⁶⁰Zn in the f7/2–p3/2 shell model with a contact force

⁶⁰Zn is modelled as ten protons and ten neutrons outside an inert ⁴⁰Ca core, in the finite basis of the orbits 0f7/2 and 1p3/2 at ε = 0 and 2.1 MeV. They interact only through the contact force −C b³ δ(r₁ − r₂), for oscillator orbitals of length b, with C = 60 MeV. Bound the ground-state energy E, the lowest of 448 levels.

Bounds are rounded outwards (lower ones down, upper ones up). Gaps come from the printed numbers.

Diagonal elements of the interaction V, in MeV:
f7/2–f7/2, J = 0…7: −2.92, −1.53, −0.69, −0.72, −0.34, −0.69, −0.17, −1.19
f7/2–p3/2, J = 2…5: −0.56, −0.63, −0.05, −1.10 (T = 0) and −0.84, 0, −0.26, 0 (T = 1)
p3/2–p3/2, J = 0…3: −2.16, −1.30, −0.43, −1.30
Between J = 0 pairs in f7/2, p3/2, V ≈ [−2.92, −1.16; −1.16, −2.16].

Average over all determinants of protons (f7/2)⁸ (p3/2)², neutrons (f7/2)⁸ (p3/2)². Pair counts times means of the unrounded V, isospin 0 then 1, are 36·(−0.973) + 84·(−0.417) for f7/2–f7/2, 16·(−0.616) + 48·(−0.205) for f7/2–p3/2 and 2.5·(−1.296) + 3.5·(−0.720) for p3/2–p3/2. With Σε = 8.4, this centroid gives E ≤ −87.11.

H is the sum over 190 pairs of V + (ε₁ + ε₂)/19, whose lowest eigenvalues, with their (J, T), are at least −3.690 (0, 1), −1.984 (1, 0), −1.453 (3, 0) and −1.351 (5, 0). So E ≥ 190·(−3.690) ≥ −701.10.

Minimizing ⟨H⟩ over two-body density matrices that obey necessary conditions gives a lower bound. Coupled to good angular momentum, the matrix has 30 entries. D, Q and G require ⟨O†O⟩ ≥ 0 for O = aa, a†a† and a†a, and T1 and T2 require ⟨O†O + OO†⟩ ≥ 0 for a†a†a† and a†a†a, in blocks labelled by the rank and isospin of O. Where a row's optimum clearly violates a block not yet imposed, one is named.
conditions | blocks, largest size | E ≥ | gap | violated eigenvalue | time
D | 12, 3 | −701.033 | 13585% | G(1, 0): −16 | 20 ms
DQ | 24, 3 | −99.917 | 185% | G(1, 0): −0.61 | 30 ms
DG | 28, 4 | −95.315 | 83% | Q(4, 0): −0.19 | 40 ms
DQG | 40, 4 | −92.064 | 10% | T2(1/2, 1/2): −0.026 | 50 ms
+T1 | 58, 12 | −92.064 | 10% | T2(1/2, 1/2): −0.026 | 0.1 s
+T2 | 79, 34 | −91.696 | 2.2% | – | 0.3 s
From above, Hartree–Fock (0.2 s) gives −89.144 and diagonalization (448 states, 0.1 s) gives −91.596. So −91.696 ≤ E ≤ −91.596 MeV, with the lower bound from the +T2 row, whose own certificate isn't printed. Gaps to that upper bound are shares of 4.486 MeV, the trial state's gain below the centroid.

In the trial state, the DQG certificate's squares make up its gap of 0.468 MeV (Q 51%, G 49%). Of its 16 G blocks, these matter most. Listed, from unrounded values, are the lowest eigenvalue at the DQ optimum, the MeV lost if the block is dropped, its squares' value in the trial state, and the main transitions in its leading square.
block | eigenvalue | loss | value | transitions
(1, 0) | −0.61 | 0.79 | 0.03 | 92% f7/2→f7/2, 8% p3/2→p3/2
(3, 0) | −0.61 | 0.71 | 0.05 | 58% p3/2→p3/2, 41% f7/2→f7/2
(0, 1) | 0.20 | 0.41 | 0.001 | 62% f7/2→f7/2, 38% p3/2→p3/2
(2, 0) | −0.33 | 0.35 | 0.10 | 89% p3/2→f7/2, 11% f7/2→p3/2
(5, 0) | −0.33 | 0.16 | 0.04 | 94% p3/2→f7/2, 5% f7/2→p3/2
(7, 0) | −0.20 | 0.011 | 0.02 | 100% f7/2→f7/2

The orbits' occupations (uncertified), and the number of pairs in the fullest J = 0 isotriplet, with I the total spin:
optimum | f7/2 | p3/2 | pairs | ⟨I²⟩
DQ | 14.43 | 5.57 | 7.72 | −67.6
DQG | 15.42 | 4.58 | 3.57 | 0.0
+T1 | 15.42 | 4.58 | 3.57 | 0.0
+T2 | 15.67 | 4.33 | 3.34 | 0.2
Hartree–Fock | 16.00 | 4.00 | 3.00 | 6.0
diagonalization | 15.74 | 4.26 | 3.30 | 0

Neighbouring nuclei, with the same H, have these two lower bounds and upper bound:
nucleus | DQG | +T2, proton number fixed exactly | E ≤
⁵⁸Zn | −79.82 | −78.77 | −78.69
⁵⁹Zn | −86.05 | −85.19 | −83.92
⁶⁰Zn | −92.07 | −91.66 | −91.59
⁶¹Zn | −96.76 | −95.99 | −95.86
For ⁶⁰Zn itself, fixing the proton number sharpens the result to E ≥ −91.66 MeV. Removing a neutron from ⁶⁰Zn changes E by 6.40 to 7.74 MeV. E(⁵⁹Zn) + E(⁶¹Zn) − 2E(⁶⁰Zn) is between 2.00 and 3.54, so ⁶⁰Zn lies below its neighbours' mean.